Effective mass along ∇z from the ground state's density, in a base-centred monoclinic lattice with space group Cc

In the infinite continuum, H = −∇² + (∇²√ρ)/√ρ has ground state √ρ, where

ρ = 1 + 0.25 C₁ + 0.15 C₂ − 0.35 C₃
C₁ = cos x cos y
C₂ = cos(x − z) sin y
C₃ = sin 2x

The coordinates are the phases of the reciprocal basis vectors, in which ∇² = ∂x² + 0.5∂x∂z + 0.75∂y² + 2∂z². For small k along ∇z the lowest band is φ|k|². Bound φ = m/m*, which is also a mean-field condensate's superfluid fraction at this density.

Bounds are rounded outwards (lower ones down, upper ones up). Percentages come from the printed numbers.

For periodic u, the state √ρ exp(iκ(z + u)) has energy κ²J, where J = ⟨ρ|∇(z + u)|²⟩ is a mean over the cell. The best u is exact to order κ², so φ = min J/2. Subdividing the cell proves 0.41 ≤ ρ ≤ 1.59, so φ ≥ 0.41. By Cauchy–Schwarz, any conserved current also gives a lower bound. A uniform one gives φ ≥ 1/⟨1/ρ⟩ ≥ 0.90. At fixed z, ρ averages to 1, so no u(z) improves on φ ≤ 1.

Any u has a residual r = ∇·ρ∇(z + u), and correcting it would lower J by exactly ⟨r (−∇·ρ∇)⁻¹ r⟩. Replacing ρ there by its extremes puts the minimum between J − R/0.41 and J − R/1.59, where R = ⟨r (−∇²)⁻¹ r⟩. These 14 waves are needed, with −∇²f = tf:

wave | t | mean square
f₁ = sin x cos y | 1.75 | 1/4
f₂ = sin(x − z) sin y | 3.25 | 1/4
f₃ = cos 2x | 4 | 1/2
f₄ = cos x cos y | 1.75 | 1/4
f₅ = sin 2x | 4 | 1/2
f₆ = cos(x + z) sin y | 4.25 | 1/4
f₇ = sin 2y sin z | 5 | 1/4
f₈ = sin 2x cos 2y | 7 | 1/4
f₉ = sin(2x − z) sin 2y | 8 | 1/4
f₁₀ = cos 3x cos y | 9.75 | 1/4
f₁₁ = sin(2x − 2z) | 10 | 1/2
f₁₂ = cos(3x − z) sin y | 10.25 | 1/4
f₁₃ = sin(2x − 2z) cos 2y | 13 | 1/4
f₁₄ = sin 4x | 16 | 1/2

∇z·∇C₁ = −0.25 f₁, ∇z·∇C₂ = 1.75 f₂ and ∇z·∇C₃ = 0.5 f₃. So u = 0 has r = −0.0625 f₁ + 0.2625 f₂ − 0.175 f₃ and R = 0.0625²×(1/4)/1.75 + 0.2625²×(1/4)/3.25 + 0.175²×(1/2)/4 ≈ 0.009687, giving 0.9881 ≤ φ ≤ 0.9970. Next vary u in f₁, f₂ and f₃.

−∇·(C₁∇f₁) = (1/2) f₅ + (7/8) f₈
−∇·(C₂∇f₁) = (7/16) f₇ + (13/16) f₉
−∇·(C₃∇f₁) = −(1/8) f₄ − (15/8) f₁₀
−∇·(C₁∇f₂) = −(13/16) f₇ + (19/16) f₉
−∇·(C₂∇f₂) = (5/4) f₁₁ − (13/8) f₁₃
−∇·(C₃∇f₂) = (7/8) f₆ − (19/8) f₁₂
−∇·(C₁∇f₃) = f₄ + 3 f₁₀
−∇·(C₂∇f₃) = (5/4) f₆ + (11/4) f₁₂
−∇·(C₃∇f₃) = 4 f₁₄

With coefficients c₁, c₂ and c₃, J = 2 + 0.03125 c₁ − 0.13125 c₂ + 0.175 c₃ + 0.4375 c₁² + 0.8125 c₂² + 2 c₃². Near its minimum, u = −0.036 f₁ + 0.081 f₂ − 0.044 f₃ has J ≈ 1.990314 and
r = 0.0005 f₁ − 0.00075 f₂ + 0.001 f₃ + 0.012575 f₄ + 0.0045 f₅ + 0.03305625 f₆ + 0.018815625 f₇ + 0.007875 f₈ − 0.019659375 f₉ + 0.056625 f₁₀ − 0.0151875 f₁₁ − 0.04918125 f₁₂ + 0.01974375 f₁₃ − 0.0616 f₁₄.
Then R ≈ 0.000400 (its largest parts being 30% from f₁₄, 21% from f₁₀ and 16% from f₆), so 0.99466 ≤ φ ≤ 0.99504. The best u has the symmetry of ∇z·∇ρ, and all such waves up to a cutoff give:

symmetrized waves in u | J/2 ≤ | φ ≥ | φ ≤ | width/(1 − φ) | time
7 with t ≤ 4 | 0.99515 | 0.99468 | 0.99503 | 6.9% | 0.9 ms
19 with t ≤ 8 | 0.99510 | 0.99474 | 0.99501 | 5.3% | 0.8 ms
46 with t ≤ 14 | 0.99501 | 0.99484 | 0.99497 | 2.6% | 5 ms
104 with t ≤ 24.25 | 0.994941 | 0.994925 | 0.994937 | 0.24% | 8 ms
231 with t ≤ 41 | 0.99493377 | 0.99493290 | 0.99493355 | 0.013% | 8 ms
462 with t ≤ 66.25 | 0.99493338 | 0.99493331 | 0.99493337 | 0.0012% | 24 ms

So 1.00509243 ≤ m*/m ≤ 1.00509250. Second order in ρ − 1 gives 1 − 0.009687/2, which is provably too high, by about 4.4% of 1 − φ. Along ∇x, φ lies in [0.92433, 0.92434], so that direction is heavier. Along ∇y, φ lies in [0.99168, 0.99169], so that direction is heavier.

Changing the modulation gives:

ρ | second order | certified φ
1 + 0.125 C₁ + 0.075 C₂ − 0.175 C₃ | 0.99879 | [0.99877, 0.99878]
1 + 0.15 C₂ − 0.35 C₃ | 0.99544 | [0.99529, 0.99530]
1 + 0.25 C₁ − 0.35 C₃ | 0.99781 | [0.99767, 0.99768]
1 + 0.25 C₁ + 0.15 C₂ | 0.99707 | [0.99704, 0.99705]